Four neutrons in the 0f7/2 shell with an attraction in J = 4 pairs alone: bounds on the lowest I = 4 level

Four neutrons occupy one j = 7/2 orbit, a finite basis of 8 states. In MeV,
H = −n₄,
where n_J counts the pairs of angular momentum J = 0, 2, …, 6. The lowest level thus has as many J = 4 pairs as its quantum numbers permit. Bound E, the lowest of the two levels with total spin I = 4.

After allowing for any numerical error, bounds are rounded outwards (lower ones down, upper ones up). Gaps and percentages come from the printed numbers.

⟨H⟩ depends only on the mean n_J ≥ 0, so minimizing it under any conditions that every state obeys bounds E from below. There are 4·3/2 = 6 pairs, so E ≥ 6·(−1) = −6. Written as a sum over pairs, I² fixes X = 6 n₂ + 20 n₄ + 42 n₆ at I(I + 1) + 4·2·j(j + 1) = 20 + 126 = 146. These sum rules give −4.82, at n₄ = 53/11 and n₆ = 13/11.

The square of the rank-k multipole operator (k = 2, …, 7) can't be negative. Recoupled into pairs, it is G_k = 4 + 2 Σ R_k(J) n_J ≥ 0, with R_k(J) = −8{7/2 7/2 J; 7/2 7/2 k} (a 6j symbol). With v particles unpaired (the seniority), the quasi-spin Casimir gives n₀ = (4 − v)(6 − v)/16. The levels divide into 1 with v = 2 and 1 with v = 4, so n₀ ≤ 1/2.

Of these 7 inequalities the minimum violates one. Each step imposes the violated one that raises the bound most. Bounds come from the unrounded minima.
1. G₅ = 4 − (6006 n₀ − 3146 n₂ + 2678 n₄ + 742 n₆)/3003 is −0.589 there. Imposing G₅ ≥ 0 gives E ≥ −4.41, at n₂ ≈ 0.251, n₄ = 216/49 and n₆ ≈ 1.34.
Now all 7 hold. The linear program's multipliers give a certificate, in which no term after the first is negative in this sector. Using Σ n_J = 6,
H = −216/49 + (25/11) n₀ + (39/56) G₅ + (27/1078) (X − 146) ≥ −216/49.
Leaving out one group at a time, the linear program falls to −4.82 without the odd-rank G_k, and can spare seniority or the even-rank G_k.

Trial states in this sector bound E from above. One of greatest G₂, with n_J ≈ 0, 2.33, 1.00, 2.67, gives E ≤ −0.99. The best I = 4 vector in 5 determinants (3 ms), with n_J ≈ 0.50, 0.83, 2.50, 2.17, gives E ≤ −2.49. (The state of seniority 2 does as well, to two decimals.) The best vector's excess of 1.92 MeV over −4.41 comes from the certificate's terms (multiplier times value in the unrounded state), led by (25/11)·0.500 for n₀ (59%) and (39/56)·1.11 for G₅ (40%). The other 1% is rounding.

For O of the form a†a†a† (T1) or a†a†a (T2), the three-body terms of O†O + OO† ≥ 0 cancel, which leaves 16 matrix conditions on the n_J, of size ≤ 4. Step 1 violates six, above all T2 at rank 11/2. That one implies −16 n₀ + 35 n₂ − 9 n₄ + 6 n₆ ≥ 0, where step 1 has −23, and this cut alone gives −3.71. With all 16, a minimum (uncertified) has n_J ≈ 0.00, 0.82, 3.48, 1.70.
conditions | E ≥ | gap | time
sum rules | −4.82 | 416% | <1 ms
linear program | −4.41 | 343% | <1 ms
+ T1 | −3.48 | 177% | 8 ms
+ T2 | −3.48 | 177% | 20 ms
Gaps to the upper bound are shares of the 0.56 MeV of binding below −1.93, the mean energy of all states. So −3.48 ≤ E ≤ −2.49 MeV, with the lower bound from the T1 row, whose own certificate isn't printed.

Adding ⟨H⟩ ≤ −2.49 and extremizing each n_J encloses its mean in the true lowest state.
J | linear program | + T1, T2
0 | 0.00 to 0.50 | 0.00 to 0.50
2 | 0.25 to 1.43 | 0.78 to 1.43
4 | 2.49 to 4.41 | 2.49 to 3.48
6 | 1.34 to 2.18 | 1.70 to 2.18
An average state has n₄ = 27/14, so the lowest one has at least 1.2 times as many J = 4 pairs.